An infinite checkered ladder of GaAs, with a cell of 9.3 bohr and model ions

The chain runs along x with period a = 9.3 bohr, and each cell holds Ga at (0, 2.3, 0), (1/2, −2.3, 0) and As at (0, −2.3, 0), (1/2, 2.3, 0), given as (x/a, y, z) with y and z in bohr. The atoms are clamped model ions, with Z = 3, r_c = 1 for Ga, and Z = 5, r_c = 0.9 for As. They repel as point charges, and attract an electron by −Z[erf(2r/r_c + 2) + erf(2r/r_c − 2)]/2r. Electrons, N = 16 per cell, move in all of three-dimensional space with kinetic energy p²/2 and repulsion 1/r (atomic units). Bound the ground-state energy per cell, e, in the limit of long periodic supercells. Then do the same for a second geometry (alternating linear chain), with N = 8. That chain runs along x with period a = 8.8 bohr, and each cell holds Ga at (0, 0, 0) and As at (1/2, 0, 0), given as (x/a, y, z) with y and z in bohr.

Bounds are rounded outwards (lower ones down, upper ones up). Gaps, percentages and bounds on energy differences come from the printed numbers.

From below. Replace the repulsion by erf(r/s)/r with s = 1.8, which is smaller and has a positive Fourier transform. Its energy then lies above its tangent at any reference charge (Onsager). Neutralize each ion by Gaussian clouds ∝ exp(−r²/w²), with the charges Ga 3 (w = 2.3); As 5 (w = 1.8). The electrons become independent, and a cloud of charge q adds q erf(r/√(w² + s²))/r to its ion's potential, which makes it short-ranged:

r | 0.5 | 1 | 2 | 3 | 5
Ga | 0.68 | −0.38 | −0.50 | −0.15 | −0.0093
As | 1.1 | −1.0 | −0.67 | −0.16 | −0.0055

The constants per cell are −N/(s√π) = −5.015 for the electrons' self-energy, −11.780 for the clouds', and 1.150 from the leftover repulsions Σqq′ erfc(d/√(w² + w′² + s²))/d between sites at distance d. They come from these pairs, at unrounded d:

pair | d | number per cell | energy
Ga–As | 4.600 | 2 | 0.378
Ga–As | 4.650 | 4 | 0.713
Ga–Ga | 6.541 | 2 | 0.035
As–As | 6.541 | 2 | 0.023
others | – | – | 0.001

Neumann walls can only lower the levels, so cut space at a centred tube of cross-section 16 × 11. Outside it the potential exceeds −0.013, so nothing there lies below the Fermi level, −0.107. Each screened ion's potential is negative from the walls on, so adding its mirror images lowers the potential inside and makes it periodic. Those bands are certified with 4391 cosine and plane waves, where a Schur complement for the others costs 0.0043, and on 14 k-points, where concavity in k costs 0.0047. With both allowances they sum to at least −4.633, and the occupied ones, with all but the farthest waves' part of that complement, are:

band | parity | near k = 0 | sampled range | electrons | energy
1 | even in z | −0.571 | −0.571 to −0.543 | 2 | −1.120
2 | even in z | −0.510 | −0.535 to −0.510 | 2 | −1.039
3 | even in z | −0.281 | −0.337 to −0.281 | 2 | −0.638
4 | even in z | −0.257 | −0.325 to −0.244 | 2 | −0.566
5 | even in z | −0.230 | −0.230 to −0.154 | 2 | −0.380
6 | even in z | −0.191 | −0.191 to −0.142 | 2 | −0.336
7 | odd in z | −0.170 | −0.170 to −0.135 | 2 | −0.312
8 | even in z | −0.134 | −0.134 to −0.025 | 0.57 | −0.071
9 | odd in z | −0.106 | −0.126 to −0.106 | 1.43 | −0.164
The energies total −4.626. Concavity, the farthest waves and rounding take off another 0.007.

From above. Take Bloch orbitals that vanish on the walls (3836 waves, periodic parts frozen around each of 5 k-points). Confining the electric field to the tube can only raise its energy (Thomson), which bounds the electrostatics by an Ewald sum over mirror images, whose cores only repel. The freezing damps exchange at separation r by no more than a factor 1 − (r/25)², and what lies beyond is negative and dropped.

trial state | kinetic | ions and Hartree ≤ | exchange ≤ | e ≤ | time
unpolarized | 5.785 | −18.078 | −3.953 | −16.24 | 3 s

The lower bound depends on the clouds as follows, each with its own s. The sums list the three constants in the order above, and gaps are relative to the trial state's exchange energy.

clouds | s | constants + bands | e ≥ | gap to −16.24, over 3.953 | time
points (w = 0) | 2.5 | −3.611 − 15.346 + 0.173 − 3.426 | −22.21 | 151% | 8 s
Ga 3 (w = 2.3); As 5 (w = 1.8) | 1.8 | −5.015 − 11.780 + 1.150 − 4.633 | −20.28 | 102% | 8 s

At fixed clouds, s trades two losses, measured here in the best trial state: the dropped repulsion erfc(r/s)/r, mirror images included, and the energy of the density's fluctuations about its mean.

s | dropped repulsion | fluctuations | constants + bands | e ≥
0.81 | 0.350 | 7.49 | −11.144 − 13.590 + 0.615 − 1.028 | −25.15
1.3 | 0.920 | 3.64 | −6.944 − 12.768 + 0.817 − 2.194 | −21.09
1.8 | 1.78 | 2.09 | −5.015 − 11.780 + 1.150 − 4.633 | −20.28
2.2 | 2.63 | 1.45 | −4.103 − 10.971 + 1.520 − 7.115 | −20.67
2.7 | 3.85 | 0.979 | −3.343 − 10.004 + 2.115 − 10.554 | −21.79

The walls can also be moved in. The spreads are the electrons' uncertified rms y and z.

tube | potential outside ≥ | e ≥ (Neumann) | spread | e ≤ (Dirichlet) | spread
12 × 7 | −0.31 | −21.58 | some at the floor | −15.67 | 2.59, 1.24
14 × 9 | −0.067 | −20.35 | 2.62, 1.45 | −16.14 | 2.66, 1.36
16 × 11 | −0.013 | −20.28 | 2.59, 1.44 | −16.24 | 2.69, 1.42

So −20.28 ≤ e ≤ −16.24, a gap of 0.253 per electron. Per cell it is 102% of the trial exchange energy and 25% of the upper bound's size. Narrowing the tube to 12 × 7 costs 1.30 below and 0.57 above, and there the proved floor outside, which is not sharp, limits the Fermi level. At s = 1.8 the two losses make up 44.1% and 51.7% of the gap, and the band sum's allowances 0.2%, which leaves 4.0% for the rest.

The second chain. With s = 1.9 and the clouds Ga 3 (w = 2.4); As 5 (w = 1.8), the pair terms include 0.544 from 2 Ga–As at 4.400 and 0.001 from 1 Ga–Ga at 8.800. In a tube of 11 × 11, the floor outside is −0.0088 and the bands fill to −0.153:

band | parity | near k = 0 | sampled range | electrons | energy
1 | even in y, even in z | −0.577 | −0.577 to −0.565 | 2 | −1.142
2 | even in y, even in z | −0.284 | −0.377 to −0.284 | 2 | −0.674
3 | even in y, even in z | −0.207 | −0.207 to 0.010 | 0.8 | −0.146
4 | even in y, odd in z | −0.169 | −0.169 to −0.148 | 1.6 | −0.259
5 | odd in y, even in z | −0.169 | −0.169 to −0.148 | 1.6 | −0.259
The energies total −2.480. Concavity, the farthest waves and rounding take off another 0.003.

trial state | kinetic | ions and Hartree ≤ | exchange ≤ | e ≤ | time
unpolarized | 2.850 | −8.998 | −1.909 | −8.05 | 2 s

clouds | s | constants + bands | e ≥ | gap to −8.05, over 1.909 | time
points (w = 0) | 2.6 | −1.736 − 7.378 + 0.114 − 1.998 | −11.00 | 155% | 3 s
Ga 3 (w = 2.4); As 5 (w = 1.8) | 1.9 | −2.376 − 5.746 + 0.545 − 2.483 | −10.06 | 105% | 3 s
Ga 1.6 (w = 2) + 1.4 (w = 2.9); As 5 (w = 1.8) | 1.9 | −2.376 − 5.740 + 0.570 − 2.514 | −10.06 | 105% | 4 s

s | dropped repulsion | fluctuations | constants + bands | e ≥
0.85 | 0.183 | 3.56 | −5.310 − 6.707 + 0.314 − 0.578 | −12.29
1.3 | 0.430 | 1.87 | −3.472 − 6.332 + 0.389 − 1.116 | −10.54
1.9 | 0.903 | 0.989 | −2.376 − 5.746 + 0.545 − 2.483 | −10.06
2.4 | 1.38 | 0.649 | −1.881 − 5.253 + 0.722 − 3.921 | −10.34
2.8 | 1.80 | 0.487 | −1.612 − 4.881 + 0.890 − 5.127 | −10.73

tube | potential outside ≥ | e ≥ (Neumann) | spread | e ≤ (Dirichlet) | spread
7 × 7 | −0.18 | −10.38 | 1.45, 1.45 | −7.61 | 1.24, 1.24
9 × 9 | −0.042 | −10.11 | 1.45, 1.45 | −7.97 | 1.37, 1.37
11 × 11 | −0.0088 | −10.06 | 1.41, 1.41 | −8.05 | 1.44, 1.44

So −10.06 ≤ e ≤ −8.05, a gap of 0.251 per electron. Per formula unit (2 in the first cell and 1 in the second), the second energy minus the first lies between −1.94 and 2.09, though the upper bounds alone differ by 0.07.